The vorticity at which a superconducting ring nucleates in a non-uniform field

The linearized Ginzburg–Landau operator H = (−i∇ − A)² + 4r² acts on the continuum ring 1/2 < r < 1, with ψ = 0 at r = 1/2 and ∂ψ/∂r = −½ψ at r = 1. The field is B = 2 − 4r², in the hole too, so A_φ = r − r³. Which angular factor e^(imφ) has the lowest level E, and what is E?

Bounds are rounded outwards (lower ones down, upper ones up). Gaps come from the printed numbers.

The enclosed flux is Φ = r² − r⁴ quanta, and sector m has the potential (m − Φ)²/r² + 4r². Since 0 ≤ Φ ≤ 0.25, any m < 0 or m > 1 has a higher potential everywhere than the nearer of those two, and can't be lowest. Put r = 1/2 + ½x and call the radial function f(x). For f > 0 obeying the boundary conditions, a sector's lowest level lies within the range of Hf/f (Barta). When its numerator and denominator are expanded in x^j(1 − x)^(n − j), with n the larger degree, Hf/f is a weighted mean of the ratios of their coefficients. Numerical solutions suggest separating the sectors at 13.1.

m = 0: Hf = [−(256 + 256x)f″ − 256f′ + (73 + 207x + 181x² + 35x³ − 5x⁴ + 13x⁵ + 7x⁶ + x⁷)f]/(64 + 64x), with f′(1) = −(1/4)f(1).
  f = x(64 − 32x − 9x² + 5x³), f′ = 64 − 64x − 27x² + 20x³,
  Hf/f = (51264 + 16288x − 16177x² − 5050x³ − 2034x⁴ + 1582x⁵ + 252x⁶ − 302x⁷ − 30x⁸ + 26x⁹ + 5x¹⁰)/(4096 + 2048x − 2624x² − 256x³ + 320x⁴).
The ratios are 51264/4096 ≈ 12.52, 528928/43008 ≈ 12.30, 2437295/200128 ≈ 12.18, 6603582/544000 ≈ 12.14, 11643292/957248 ≈ 12.16, 13948232/1139840 ≈ 12.24, 11486240/930368 ≈ 12.35, 6413056/514048 ≈ 12.48, 2320128/184000 ≈ 12.61, 490240/38528 ≈ 12.72, 45824/3584 ≈ 12.79, all below 13.1.

m = 1: Hf = [−(256 + 512x + 256x²)f″ − (256 + 256x)f′ + (233 + 152x + 452x² + 344x³ + 62x⁴ + 8x⁵ + 20x⁶ + 8x⁷ + x⁸)f]/(64 + 128x + 64x²).
  f = x(46 − 23x − 7x² + 4x³), f′ = 46 − 46x − 21x² + 16x³,
  Hf/f = (45022 + 39777x + 3121x² − 11088x³ − 7616x⁴ − 1658x⁵ + 1678x⁶ + 100x⁷ − 246x⁸ + x⁹ + 25x¹⁰ + 4x¹¹)/(2944 + 4416x − 448x² − 2112x³ + 64x⁴ + 256x⁵).
The ratios are 45022/2944 ≈ 15.29, 535019/36800 ≈ 14.54, 2877101/205632 ≈ 13.99, 9235596/678336 ≈ 13.62, 19646536/1468480 ≈ 13.38, 29050064/2191424 ≈ 13.26, 30428080/2301120 ≈ 13.22, 22544576/1700672 ≈ 13.26, 11560320/867136 ≈ 13.33, 3899904/290560 ≈ 13.42, 777216/57600 ≈ 13.49, 69120/5120 ≈ 13.50, all above 13.1.

So the ground state has m = 0. Polynomials fitted to flatten Hf/f about the numerical energies, checked exactly, for it and for m = 1, which lies about 0.923 higher:
degree | E ≥ | E ≤ | m = 1 level ≥ | ≤ | E's gap/splitting | seconds
3 | 10.0 | 15.2 | 11.5 | 16.2 | 5.6 | 0.01
4 | 12.36 | 12.75 | 12.9 | 14.6 | 0.42 | 0.02
6 | 12.480 | 12.515 | 13.36 | 13.49 | 0.038 | 0.02
8 | 12.49664 | 12.49751 | 13.4174 | 13.4229 | 9.4e-4 | 0.03
11 | 12.4970620 | 12.4970692 | 13.420031 | 13.420084 | 7.8e-6 | 0.04

The candidate sectors' lowest levels are about 12.497 (m = 0) and 13.420 (m = 1).

The lowest sector as B is scaled:
factor | m | lower | upper
0.3 | 0 | 12.4457 | 12.4458
0.55 | 0 | 12.4577 | 12.4578
0.85 | 0 | 12.4814 | 12.4815
1 | 0 | 12.4970 | 12.4971
1.1 | 0 | 12.5089 | 12.5090